Choosing N-representability conditions beyond P, Q and G: 8 electrons in 8 orbitals of the anion [C-]#CO with its C2–O–H angle at 85°

The anion C₂HO⁻ (SMILES [C-]#CO, with its heavy atoms numbered from the left), with its C2–O–H angle set to 85°. It lies in the xy plane. Bond lengths in Å: C1–C2 1.22; C2–O 1.46; O–H 0.96. We keep 8 electrons in 8 localized RHF/6-31G orbitals, and freeze the other 14. Filled in the mean field: 1 = σ(O–H), 2 = σ(C2–O), 3 = π(C1–C2), 4 = πz(C1–C2). Empty: 5 = π*(C1–C2), 6 = πz*(C1–C2), 7 = σ*(O–H), 8 = σ*(C2–O).

H = Σ h_pq E_pq + ½ Σ (pq|rs)(E_pq E_rs − δ_qr E_ps), where E_pq = a_p†a_q + b_p†b_q, and a and b annihilate up and down electrons. Our bounds are for this finite model, defined by these rounded integrals, with h_pq = h_qp, (pq|rs) = (qp|rs) = (rs|pq) and all others zero. Repulsion integrals under 15 were replaced by their mean field. All energies are in millihartree.
h11 = −3639, h22 = −3958, h33 = −2682, h44 = −2658, h55 = −2288, h66 = −2300, h77 = −2447, h88 = −3034, h12 = −315, h13 = 116, h15 = 69, h17 = −300, h18 = 64, h23 = 55, h27 = −66, h28 = 30, h35 = 417, h46 = 415, h57 = 54, h58 = −41, h78 = 45
(11|11) = 814, (11|22) = 555, (11|33) = 259, (11|44) = 250, (11|55) = 254, (11|66) = 256, (11|77) = 697, (11|88) = 509, (22|22) = 761, (22|33) = 361, (22|44) = 356, (22|55) = 354, (22|66) = 361, (22|77) = 491, (22|88) = 691, (33|33) = 475, (33|44) = 433, (33|55) = 474, (33|66) = 440, (33|77) = 253, (33|88) = 402, (44|44) = 472, (44|55) = 441, (44|66) = 474, (44|77) = 242, (44|88) = 396, (55|55) = 519, (55|66) = 475, (55|77) = 245, (55|88) = 395, (66|66) = 513, (66|77) = 244, (66|88) = 403, (77|77) = 670, (77|88) = 456, (88|88) = 691
(12|12) = 34, (17|17) = 183, (18|18) = 23, (23|23) = 15, (25|25) = 16, (26|26) = 16, (27|27) = 20, (28|28) = 188, (34|34) = 20, (35|35) = 131, (38|38) = 20, (46|46) = 132, (48|48) = 20, (56|56) = 20, (58|58) = 25, (68|68) = 26, (78|78) = 15
(11|12) = 43, (11|15) = −56, (11|17) = 76, (11|18) = −16, (11|23) = −17, (11|27) = 20, (11|28) = −140, (11|35) = −63, (11|46) = −60, (11|57) = −23, (11|58) = 19, (22|12) = 31, (22|13) = −16, (22|15) = −22, (22|17) = 123, (22|18) = −24, (22|27) = 26, (22|28) = −75, (22|35) = −112, (22|46) = −112, (33|15) = 16, (33|28) = 84, (33|35) = −29, (33|46) = −23, (44|28) = 83, (44|35) = −19, (44|46) = −23, (55|15) = 19, (55|28) = 80, (55|35) = 19, (55|46) = 15, (66|15) = 15, (66|17) = 17, (66|28) = 79, (77|12) = 32, (77|15) = −43, (77|23) = −16, (77|28) = −110, (77|35) = −59, (77|46) = −55, (77|57) = −16, (77|58) = 17, (88|12) = 19, (88|15) = −17, (88|17) = 110, (88|18) = −19, (88|27) = 21, (88|28) = −15, (88|35) = −123, (88|46) = −123
(12|18) = −24, (12|27) = 22, (12|78) = −17, (15|28) = 23, (17|28) = −76, (17|57) = −18, (18|27) = −17, (18|78) = 15, (23|38) = 16, (23|58) = −18, (24|48) = 16, (24|68) = −18, (25|38) = −16, (25|58) = 18, (26|48) = −16, (26|68) = 19, (28|35) = −35, (28|46) = −35, (28|57) = 19, (34|56) = 17, (35|46) = 105, (38|58) = −21, (48|68) = −21

How cheaply can we bound the energy E of the lowest singlet to within 0.5? The variational 2-RDM (two-electron reduced density matrix) lower bound, or bootstrap, is a semidefinite program. Its unknowns are the one- and two-body moments (expectation values), and it minimizes ⟨H⟩ under conditions that the true state meets. The moments that it finds, the minimizer, need not be those of any state. They can be taken real, and averaged over spin rotations and the changes of orbitals' signs that leave H unchanged. We start with the sum rules ⟨N⟩ = 8, ⟨E_pq N⟩ = 8⟨E_pq⟩ and ⟨S²⟩ = 0, and with ⟨O†O⟩ ≥ 0 for every O that removes two electrons (the P condition), adds two (Q) or moves one (G). At each step we try further conditions, going on to larger ones, up to a limit, if none gains much. We shortlist them by their results, and from that list keep the cheapest that meets the target, or else the cheapest that gains at least two thirds as much as the best.

For orbital 1, say, α1 = a1†a1, β1 = b1†b1, α1′ = 1 − α1, n1 = E11, m1 = 2 − n1, S1 is its spin, and z1, s1 and d1 project on zero, single and double occupation. A configuration lists the number of electrons in each orbital. The upper bound comes from a trial state, here the lowest singlet eigenvector, at −14746.03. Its main configurations, with their weights rounded down, are 22220000 92.4%, 22111100 2.1%, 22022000 1.3%, 22200200 1.3%, 20220002 0.87%, 02220020 0.78%. Numbers are computed in floating point unless they are called proved. Proved bounds are rounded outwards. Unproved energies and gains can be off by 1 in their last digit, as we round them so that they add up. Working uses the printed numbers, an expectation value given without working uses the unrounded moments, and a 0 may be a small number rounded.

Step 1. P, Q and G give −14757.97, which leaves a gap of 11.94. We show a few of the moments, rounded, in units of 10⁻⁴. We mostly pick ones that differ a lot from the trial state's, or that a test below depends on.
moment | meaning | trial state | minimizer
d7 | σ*(O–H) doubly occupied | 88 | 102
m1n7 | holes in σ(O–H) times electrons in σ*(O–H) | 374 | 429
m2m3 | holes in σ(C2–O) times holes in π(C1–C2) | 29 | 383
m2n7 | holes in σ(C2–O) times electrons in σ*(O–H) | 42 | 167
m3n8 | holes in π(C1–C2) times electrons in σ*(C2–O) | 37 | 395
S2·S7 | spin correlation of σ(C2–O) and σ*(O–H) | 7 | 26
E63E54 | electrons from π(C1–C2) to πz*(C1–C2) and from πz(C1–C2) to π*(C1–C2) | 1401 | 1926
Against the trial state, the minimizer changes the terms of H that move no electrons by +16.8. Among the others, it saves most on moving two electrons from π(C1–C2) and πz(C1–C2) to π*(C1–C2) and πz*(C1–C2) (−6.6), then a pair from σ(C2–O) to σ*(C2–O) (−3.5), then a pair from πz(C1–C2) to πz*(C1–C2) (−3.0).
With K = n5 + n6 + n7 + n8 electrons excited, ⟨K(K − 1)⟩/⟨K⟩ would be 1 for double excitations alone. It is 1.13 in the trial state and 2.60 in the minimizer, whose excitations come in larger bunches.

To find the numbered tests, we scan thousands of simple inequalities at the minimizer, and pick a few that it breaks, favouring short ones with a large estimated gain. For contrast, we sometimes add one that it meets.

(1) The spin of σ(C2–O) can couple to σ*(O–H) only while that holds one electron, and S2·S7 is −¾ in a singlet and ¼ in a triplet. So S2·S7 ≤ ¼ s7.
⟨¼ s7 − S2·S7⟩ = ¼(30) − 26 = −18.5, which is impossible. The trial state gives 0.9.

(2) X = α1′ + α2′ − β7 takes integer values, so X(X − 1) ≥ 0.
⟨½X(X − 1)⟩ = ⟨β7 + α1′α2′ − α1′β7 − α2′β7⟩ = 117 + 19 − 101 − 50 = −15, which is impossible. The trial state gives 8.7.

Erdahl's T1 condition is ⟨O†O + OO†⟩ ≥ 0 for any sum O of products of three annihilators. The three-body terms cancel. T2 is like T1, but for products of a creator followed by two annihilators. T2′ extends T2 by letting each of its two squares add its own single annihilators, on any of the same orbitals, to O. Braces limit O to some orbitals. Three sets in braces give the orbitals for each of O's three factors. Doublet or quartet limits O to that spin. We can ask that a few orbitals have a positive reduced density matrix, with only the electron numbers and spins that the other orbitals can complete. Its higher moments are new unknowns, shared with any other condition on those orbitals.
A condition's cost is its number of Lagrange multipliers: one for an equation or inequality, and r(r + 1)/2 for each spin block with r rows, which makes 6304 for P, Q and G. Its least eigenvalue is that of its matrix at the current minimizer, in the moments' units, with a row for each distinct product of operators. Its gain is the rise in the bound when we add it and solve again. A density matrix has a row for each allowed state. Higher moments are chosen to make the least eigenvalue as large as possible, even where kept conditions share them.
To search for good orbitals for a type of condition, we estimate the gains of many choices, solve with up to three of the most promising, and list the best. Other candidates may just take the orbitals of a numbered test. In all we solve with 12 conditions, and list 8.
condition | cost | least eigenvalue | gain
(1) alone | 1 | – | 0.16
(1) for every choice of orbitals | 56 | – | 0.25
density matrix of {1,2,7} | 105 | −2.3 | 0.55
quartet T1 on {1,2,3,5,7,8} | 210 | −25 | 0.65
T1 on {2,3,5,8} | 220 | −54 | 1.65
density matrices of {1,2,8}, {1,7,8} and {2,7,8} | 315 | −2.4 | 0.85
T1 on {2,3,4}{5,6,8}{4,5,6,8} | 1023 | −63 | 3.48
T2′ on {2,3,5}†{5,8}{2,3,5,8} | 1110 | −77 | 1.55
We keep T1 on {2,3,4}{5,6,8}{4,5,6,8}, and the gap falls to 8.46.

Step 2.
moment | meaning | trial state | minimizer
m1m3 | holes in σ(O–H) times holes in π(C1–C2) | 14 | 300
m3n5 | holes in π(C1–C2) times electrons in π*(C1–C2) | 840 | 978
S3·S7 | spin correlation of π(C1–C2) and σ*(O–H) | 0 | −53
S5·S7 | spin correlation of π*(C1–C2) and σ*(O–H) | 0 | 40
E53E64 | electrons from π(C1–C2) to π*(C1–C2) and from πz(C1–C2) to πz*(C1–C2) | −2969 | −3229
⟨K(K − 1)⟩/⟨K⟩ is 1.98, against 1.13 in the trial state.

(3) X = m3 + m4 − n5 − n6, or 4 less the electrons in π(C1–C2), πz(C1–C2), π*(C1–C2) and πz*(C1–C2), takes integer values, so X² ≥ X.
⟨X⟩ = ⟨m3 + m4 − n5 − n6⟩ = 653 + 616 − 623 − 595 = 51
⟨X²⟩ = ⟨m3 + m4 + n5 + n6 + 2 z3 + 2 z4 + 2 d5 + 2 d6 + 2 m3m4 − 2 m3n5 − 2 m3n6 − 2 m4n5 − 2 m4n6 + 2 n5n6⟩ = 653 + 616 + 623 + 595 + 2(176) + 2(169) + 2(189) + 2(165) + 2(319) − 2(978) − 2(330) − 2(319) − 2(920) + 2(299) = 27
⟨½X(X − 1)⟩ = ½(27) − ½(51) = −12, which is impossible. The trial state gives 10.8. Mixing in 12/22.8 ≈ 53% of the trial state would repair it, so alone it can close at most that much of the gap.

(4) The spin of π*(C1–C2) can couple to σ*(O–H) only while that holds one electron. So S5·S7 ≤ ¼ s7.
⟨¼ s7 − S5·S7⟩ = ¼(36) − 40 = −31, which is impossible. The trial state gives 7.8.

(5) X = α3′ + β7 − α7 takes integer values, so X(X − 1) ≥ 0.
⟨½X(X − 1)⟩ = ⟨α7 − α3′α7 + α3′β7 − α7β7⟩ = 123 − 88 + 53 − 105 = −17, which is impossible. The trial state gives 15.4. So alone it can close at most 17/32.4 ≈ 52% of the gap.

We solve with 19 conditions, and list 12. From a long list like this one we also drop some at random, but never the best of all.
condition | cost | least eigenvalue | gain
(5) alone | 1 | – | 0.02
(3) alone | 1 | – | 0.05
density matrix of {3,7} | 15 | −4.2 | 0.02
(4) for every choice of orbitals | 56 | – | 0.08
T1 on {2,3,5,8} | 220 | −29 | 0.39
density matrices of {1,3,5}, {1,3,7}, {1,5,7} and {3,5,7} | 420 | −4.8 | 0.54
quartet T1 on {1,2,3,4,5,7,8} | 630 | −17 | 0.25
T1 on {1,2,5,7,8} | 875 | −45 | 1.28
T1 on {5,7,8}{1,2,3,7}{3,5,7,8} | 1312 | −50 | 1.07
density matrices of {1,2,7,8} and {2,3,5,8} | 1890 | −0.89 | 2.65
T1 on {1,2,5,6,7,8} | 2695 | −46 | 1.44
T2 on {2,5,8}†{2,5,7}{1,3,5,8} | 2976 | −42 | 0.69
We keep the density matrices of {1,2,7,8} and {2,3,5,8}, and the gap falls to 5.81.

Step 3.
moment | meaning | trial state | minimizer
m1n5 | holes in σ(O–H) times electrons in π*(C1–C2) | 18 | 311
m3n6 | holes in π(C1–C2) times electrons in πz*(C1–C2) | 270 | 315
m4n6 | holes in πz(C1–C2) times electrons in πz*(C1–C2) | 828 | 906
n5n7 | electrons in π*(C1–C2) times electrons in σ*(O–H) | 11 | 293
E53E64 | electrons from π(C1–C2) to π*(C1–C2) and from πz(C1–C2) to πz*(C1–C2) | −2969 | −3219
⟨K(K − 1)⟩/⟨K⟩ is 1.82, against 1.13 in the trial state.

(6) An orbital that is empty or doubly occupied acts as a spin ½ (Anderson's pseudospin), which adding a pair flips. W = ¼[(n5 − 1)(n7 − 1) − (E57² + E75²)] is a product of the pseudospins of π*(C1–C2) and σ*(O–H). It is ¼ or −¾ if neither is singly occupied, and otherwise 0. So W ≤ ¼(1 − s5).
⟨¼(1 − s5) − W⟩ = ⟨¼ n7 + ½ d5 − ¼ n5n7 + ½ E75²⟩ = ¼(234) + ½(169) − ¼(293) + ½(−4) ≈ 68, so it holds. The trial state gives 126.

(7) This tests the amplitude for moving two electrons from πz(C1–C2) and πz*(C1–C2) to σ(C2–O) and σ*(C2–O) with the T1 operators u = a3a4a6 and v = a2a3a8, writing (u,v) for ⟨u†v + vu†⟩.
(u,u) = ⟨α3α4α6 + α3′α4′α6′⟩ = ⟨α6 + α3′α4′ − α3′α6 − α4′α6⟩ = 294 + 72 − 78 − 288 = 0
(v,v) = ⟨α2α3α8 + α2′α3′α8′⟩ = ⟨α8 + α2′α3′ − α2′α8 − α3′α8⟩ = 155 + 20 − 130 − 34 = 11
(u,v) = ⟨−a2†a8†a6a4⟩ = −9
For O = 2u + v, (O,O) = 4(0) + 11 + 4(−9) = −25, which is impossible. The trial state gives 11.5. So alone it can close at most 25/36.5 ≈ 68% of the gap.

We solve with 15 conditions, and list 11.
condition | cost | least eigenvalue | gain
(7) alone | 1 | – | 0.07
(7) with any coefficients | 3 | −4.6 | 0.07
(6) for every choice of orbitals | 56 | – | 0.00
density matrices of {1,3,5}, {1,5,7}, {3,5,7} and {4,6,8} | 420 | −5.2 | 0.33
T2′ on {1,3,5,7}†{3,5}{1,3,5} | 898 | −31 | 0.04
quartet T1 | 1596 | −25 | 0.51
T2′ on {2,4,6,8} | 2928 | −11 | 0.29
T1 on {1,2,3,4,5,6,8} | 6958 | −38 | 0.95
T2′ on {1,3,4,5,6,7}†{1,3,4}{3,5,7} | 7731 | −99 | 0.55
all of T1 | 15792 | −55 | 1.74
T2 on {1,3,4,5,6,7}†{1,3,5,6}{3,4,5,6,7} | 20961 | −109 | 0.86
We keep all of T1, and the gap falls to 4.07.

Step 4.
moment | meaning | trial state | minimizer
m1m3 | holes in σ(O–H) times holes in π(C1–C2) | 14 | 214
m3n7 | holes in π(C1–C2) times electrons in σ*(O–H) | 13 | 217
n5n7 | electrons in π*(C1–C2) times electrons in σ*(O–H) | 11 | 213
E64² | a pair from πz(C1–C2) to πz*(C1–C2) | −2343 | −2441
E53E64 | electrons from π(C1–C2) to π*(C1–C2) and from πz(C1–C2) to πz*(C1–C2) | −2969 | −3214
Against the trial state, the minimizer changes the terms of H that move no electrons by +8.4. Among the others, it saves most on moving two electrons from π(C1–C2) and πz(C1–C2) to π*(C1–C2) and πz*(C1–C2) (−5.1).
⟨K(K − 1)⟩/⟨K⟩ is 1.65, against 1.13 in the trial state.

condition | cost | least eigenvalue | gain
density matrices of {1,2,3}, {1,2,4}, {1,2,5} and {1,5,7} | 420 | −1.5 | 0.19
quartet T1 | 1596 | 0 | 0.00
T1 on {1,2,3,4,5,6,8} | 6958 | 0.03 | 0.00
T2′ on {2,3,4,5,6,8}†{4,5}{1,2,3,4,5,6,8} | 14772 | −15 | 0.66
T2′ on {2,3,4,5,6,8} | 30201 | −25 | 1.03
The last addition has cut the gain of quartet T1 from 0.51 to 0.00. We keep T2′ on {2,3,4,5,6,8}, and the gap falls to 3.04.

In one more step we solve with 3 conditions, but the one that we would keep narrows the gap by only 6%. We stop without it.

These four additions cost 48906, and fall short of the target. Leaving out each addition in turn would lose 0.00, 0.26, 1.19 and 1.03. For comparison, P, Q and G would leave 4.54 with all of T1 at a cost of 15792, or 0.81 with all of T2′ at a cost of 164856.

For the conditions that we kept, the Lagrange multipliers write H as a constant plus terms with nonnegative expectation values (a sum-of-squares certificate, too long to print). Rounding them and the trial state, checking in exact arithmetic and rounding the result outwards proves −14749.07 ≤ E ≤ −14746.02.
Evaluating the certificate in the trial state shows where the remaining gap is, rounded so as to add up: 0.05 in P, 0.27 in Q, 1.10 in G, 0.23 in the density matrices of {1,2,7,8} and {2,3,5,8}, 0.67 in all of T1 and 0.72 in T2′ on {2,3,4,5,6,8}. The other condition has under 0.01.